Al–H stretches of alumane with 3 quanta

In alumane (SMILES [AlH3]), take 3 Al–H bonds that share their Al atom, and no other motion. With Δrᵢ a bond's extension and Morse parameters a = 1.35 Å⁻¹, let xᵢ = aᵢΔrᵢ ∈ ℝ, pᵢ = −i∂/∂xᵢ and yᵢ = 1 − exp(−xᵢ). Masses, angles and B3LYP/def2-TZVPP force constants, rounded, give in cm⁻¹

H = 31.6(p₁² + p₂² + p₃²) − 1.14(p₁p₂ + p₁p₃ + p₂p₃) + 29700(y₁² + y₂² + y₃²) + 880(y₁y₂ + y₁y₃ + y₂y₃).

With eigenvalues E₀ ≤ E₁ ≤ … counted by multiplicity, enclose the cluster E₁₀ to E₁₉, in which the bonds share 3 quanta. All claims are about this model, not about experiment.

Bounds, including derived ones and the highest Ritz value, are rounded outwards (lower ones down, upper ones up), and the fraction paid for each cross term is rounded up. Percentages come from the printed numbers.

Uncoupled, the Morse levels are 1937.545(v + ½) − 31.6(v + ½)². In products of those states the cluster's diagonal energies are 8319.6 for |300⟩, |030⟩, |003⟩; 8447.8 for |210⟩, |201⟩, |120⟩, |102⟩, |021⟩, |012⟩; 8512.0 for |111⟩. Moving one quantum gives elements such as ⟨300|H|210⟩ = −4.9, ⟨210|H|201⟩ = −3.0, ⟨210|H|120⟩ = −5.6 and ⟨210|H|111⟩ = −4.1; for harmonic bonds 1 and 2 with a single quantum it would be −0.57·30.66 + 440/30.66 = −3.1, where 30.66 is √(29700/31.6). The eigenvalues of this block are the usual local-mode estimate, and are not bounds.

To count levels, pay for each cross term out of its two squares (2|ab| ≤ a² + b²). That leaves 0.962 of the pᵢ² terms and 0.97 of the yᵢ² terms, so H is at least a sum of Morse oscillators with levels 1871.652(v + ½) − 30.3992(v + ½)². It gives E₁₀ ≥ 8034.8, which is 282 too low. But it has just 20 states with at most 3 quanta, and the lowest of the others, |004⟩, proves E₂₀ ≥ 9663.3.

That is 1149 above the highest Ritz value in those 20 products, 8514.02, so Temple's inequality, with that Ritz vector's variance, gives E₁₉ ≥ 8505.11. For the other levels it would divide by spacings inside the cluster. Lehmann's method needs only the outer gap: if (H − λ)(H − 9663.3) is negative on a j-dimensional space, then E_(20−j) > λ. The table gives the distance between Lehmann's and Ritz's bounds before rounding (but with their floating-point margins), for three levels and for the widest in the cluster, which is also given relative to the cluster's spread of 195.

quanta in the basis | functions | E₀ | E₁₀ | E₁₉ | widest | widest/spread | time
≤ 3 | 20 | 0.0019 | 6.6 | 8.6 | 14 | 7.2% | 60 ms
≤ 5 | 56 | 1.6×10⁻⁵ | 0.77 | 0.90 | 1.9 | 0.97% | 100 ms
≤ 7 | 120 | 5.1×10⁻⁷ | 0.010 | 0.011 | 0.012 | 0.0062% | 200 ms
≤ 9 | 220 | 5.7×10⁻⁷ | 0.00024 | 0.00020 | 0.00029 | 0.00015% | 800 ms

The best enclosures are 2882.53040 ≤ E₀ ≤ 2882.53041 and the following. The last column is the Ritz state's weight on products with all quanta in one bond, uncertified.

level | enclosure | block's eigenvalue | which is | weight
E₁₀ | [8316.65459, 8316.65484] | 8319.13 | too high | 0.99
E₁₁, E₁₂ | [8316.75052, 8316.75077] | 8319.21 | too high | 1.00
E₁₃ | [8434.89461, 8434.89491] | 8438.20 | too high | 0.004
E₁₄, E₁₅ | [8440.45217, 8440.45240] | 8443.23 | too high | 0.002
E₁₆, E₁₇ | [8450.87112, 8450.87134] | 8452.80 | too high | 0.001
E₁₈ | [8454.89524, 8454.89543] | 8456.54 | too high | 0.00
E₁₉ | [8511.16309, 8511.16330] | 8513.33 | too high | 3×10⁻⁵

The same calculation encloses the lower clusters. The lowest 3 levels of a cluster span [9.6770, 9.6772] with 1 quantum, [1.3550, 1.3551] with 2 and [0.09568, 0.09618] with 3. So for these Al–H bonds the span provably shrinks from 1 to 3 quanta.

Gaps and ratios use the printed bounds unless stated. Intermediate decimals and uncertified values are each rounded from full precision.